Bounds on He₆¹⁰⁺ (regular octahedron, R = 1.25 bohr) carried over from other molecules

Two electrons move in the continuum around fixed nuclei: He(1) and He(2) are the poles of a regular octahedron with every edge R, and He(3), He(4), He(5) and He(6) go round its equator, where R = 1.25. In atomic units Ĥ = h₁ + h₂ + 1/r₁₂, with h = −∇²/2 − 2/r_He(1) − 2/r_He(2) − 2/r_He(3) − 2/r_He(4) − 2/r_He(5) − 2/r_He(6). Energies omit the nuclear repulsion, 12·4/1.25 + 3·4/1.7678 ≈ 45.188. The point group is Oh, with He(1) at (0, 0.88, 0) and the others placed by symmetry. How well do certified results for other charges and sizes bound the energy E of its lowest singlet and triplet, with no new integral?

Bounds are rounded outwards (lower ones down, upper ones up), with L/κ and its weighted sum rounded down and the cost of missing charge up. Percentages come from the printed numbers.

Let another molecule have the certified lower bound L, and fit on some of these centres when enlarged κ times. Scaling gives κT − ΣZ/r + 1/r₁₂ ≥ L/κ with its charges Z, where T is the kinetic energy. Averaging over equivalent placings shares those charges out. From a library of solved molecules of comparable charge and size, a linear program picks some, with weights w that use no more repulsion than Ĥ has (Σw ≤ 1), and leave a share t = 1 − Σwκ ≥ 0 of T. If charges totalling z are missing once w is rounded down, they and tT are bounded like a hydrogenic atom, which costs z²/t for singlets and 5z²/(8t) for triplets. Then E is at least Σ wL/κ less that cost. Each row names a molecule, its charges and the centres that it is put on, and κ is the first two centres' distance here over that in the molecule (rounded up if irrational).

singlets of diatomics | L | κ | Z at He(1) | L/κ | w
Be₂⁶⁺ (4, 4) on He(1), He(2) | −18.805 | 1.767767/2.5 ≈ 0.70711 | 4/3 | −26.595 | 0.514
N₂¹²⁺ (7, 7) on He(1), He(2) | −57.682 | 1.767767/1.5 ≈ 1.17852 | 7/3 | −48.945 | 0.213
F₂¹⁶⁺ (9, 9) on He(1), He(2) | −94.620 | 1.767767/1.25 ≈ 1.41422 | 3 | −66.907 | 0.272
weighted sum |  | 0.99914714 | 1199/600 | −42.2939 | 0.999

With z = 6·1/600 and t = 0.00085286, E ≥ −42.2939 − 0.1173 = −42.4112.

singlets of up to four centres | L | κ | Z at He(1) | L/κ | w
C₃¹⁶⁺ (6, 6, 6) on He(1), He(3), He(2) | −58.125 | 1.25/1 = 1.25 | 3 | −46.500 | 6/35
He₄⁶⁺ (2, 2, 2, 2) on He(1), He(3), He(2), He(5) | −9.692 | 1.25/2 = 0.625 | 4/3 | −15.508 | 19/35
Be₄¹⁴⁺ (4, 4, 4, 4) on He(1), He(3), He(2), He(5) | −46.954 | 1.25/0.8 = 1.5625 | 8/3 | −30.051 | 2/7
weighted sum |  | 1 | 2 | −24.9761 | 1

No charge is missing, so E ≥ −24.9761.

singlets of up to six centres | L | κ | Z at He(1) | L/κ | w
He₄H₂⁸⁺ (2, 2, 2, 1, 2, 1) on He(1), He(2), He(3), He(4), He(5), He(6) | −10.111 | 1.767767/3.535534 = 0.5 | 5/3 | −20.222 | 9/31
He₅H⁹⁺ (2, 2, 2, 2, 2, 1) on He(1), He(2), He(3), He(4), He(5), He(6) | −19.528 | 1.767767/1.767767 = 1 | 11/6 | −19.528 | 14/31
Be₄¹⁴⁺ (4, 4, 4, 4) on He(1), He(3), He(2), He(5) | −46.954 | 1.25/0.8 = 1.5625 | 8/3 | −30.051 | 8/31
weighted sum |  | 1 | 2 | −22.4451 | 1

No charge is missing, so E ≥ −22.4451. From above, the library's best singlet trial function for this shape, that of He₅H⁹⁺ (2, 2, 2, 2, 2, 1) on He(1), He(2), He(3), He(4), He(5), He(6), with κ = 1, has T ≤ 3.847, 1/r₁₂ ≤ 1.041 and Σ1/r ≥ 2.208 at He(1)/He(2)/He(3)/He(5), 2.474 at He(4) and 1.797 at He(6), so E ≤ 3.847 + (1.041 − 8·2.208 − 2·2.474 − 2·1.797) ≤ −21.318.

triplets of diatomics | L | κ | Z at He(1) | L/κ | w
Be₂⁶⁺ (4, 4) on He(1), He(2) | −18.805 | 1.767767/2.5 ≈ 0.70711 | 4/3 | −26.595 | 0.514
N₂¹²⁺ (7, 7) on He(1), He(2) | −57.681 | 1.767767/1.5 ≈ 1.17852 | 7/3 | −48.944 | 0.213
F₂¹⁶⁺ (9, 9) on He(1), He(2) | −94.619 | 1.767767/1.25 ≈ 1.41422 | 3 | −66.906 | 0.272
weighted sum |  | 0.99914714 | 1199/600 | −42.2934 | 0.999

With z = 6·1/600 and t = 0.00085286, E ≥ −42.2934 − 0.0733 = −42.3667.

triplets of up to four centres | L | κ | Z at He(1) | L/κ | w
C₃¹⁶⁺ (6, 6, 6) on He(1), He(3), He(2) | −57.552 | 1.25/1 = 1.25 | 3 | −46.042 | 6/35
He₄⁶⁺ (2, 2, 2, 2) on He(1), He(3), He(2), He(5) | −9.382 | 1.25/2 = 0.625 | 4/3 | −15.012 | 19/35
Be₄¹⁴⁺ (4, 4, 4, 4) on He(1), He(3), He(2), He(5) | −44.143 | 1.25/0.8 = 1.5625 | 8/3 | −28.252 | 2/7
weighted sum |  | 1 | 2 | −24.1143 | 1

No charge is missing, so E ≥ −24.1143.

triplets of up to six centres | L | κ | Z at He(1) | L/κ | w
He₄H₂⁸⁺ (2, 2, 2, 1, 2, 1) on He(1), He(2), He(3), He(4), He(5), He(6) | −9.934 | 1.767767/3.535534 = 0.5 | 5/3 | −19.868 | 9/31
He₅H⁹⁺ (2, 2, 2, 2, 2, 1) on He(1), He(2), He(3), He(4), He(5), He(6) | −17.883 | 1.767767/1.767767 = 1 | 11/6 | −17.883 | 14/31
Be₄¹⁴⁺ (4, 4, 4, 4) on He(1), He(3), He(2), He(5) | −44.143 | 1.25/0.8 = 1.5625 | 8/3 | −28.252 | 8/31
weighted sum |  | 1 | 2 | −21.1352 | 1

No charge is missing, so E ≥ −21.1352. From above, the library's best triplet trial function for this shape, that of He₅H⁹⁺ (2, 2, 2, 2, 2, 1) on He(1), He(2), He(3), He(4), He(5), He(6), with κ = 1, has T ≤ 5.353, 1/r₁₂ ≤ 0.760 and Σ1/r ≥ 2.266 at He(1)/He(2)/He(3)/He(5), 2.084 at He(4) and 1.693 at He(6), so E ≤ 5.353 + (0.760 − 8·2.266 − 2·2.084 − 2·1.693) ≤ −19.569.

Solving this system directly shows the losses. In brackets is each bound's distance from the direct upper bound, relative to the ionization energy (the ion's ground energy, from a separate trial function, less this level's upper bound: −11.298 + 21.487 = 10.189 for ¹A₁g, −11.298 + 19.670 = 8.372 for ³T₁u):

spin | direct enclosure | direct, without electron repulsion | carried lower bounds | carried upper bound
singlet | [−21.4875341, −21.4875102] | −22.598 (11%) | −42.4112 (205%), −24.9761 (34%), −22.4451 (9.4%) | −21.318 (1.7%)
triplet | [−19.6702711, −19.6702293] | −20.463 (9.5%) | −42.3667 (271%), −24.1143 (53%), −21.1352 (17%) | −19.569 (1.2%)

The carried bounds alone put the triplet at least 0.1828 above the singlet.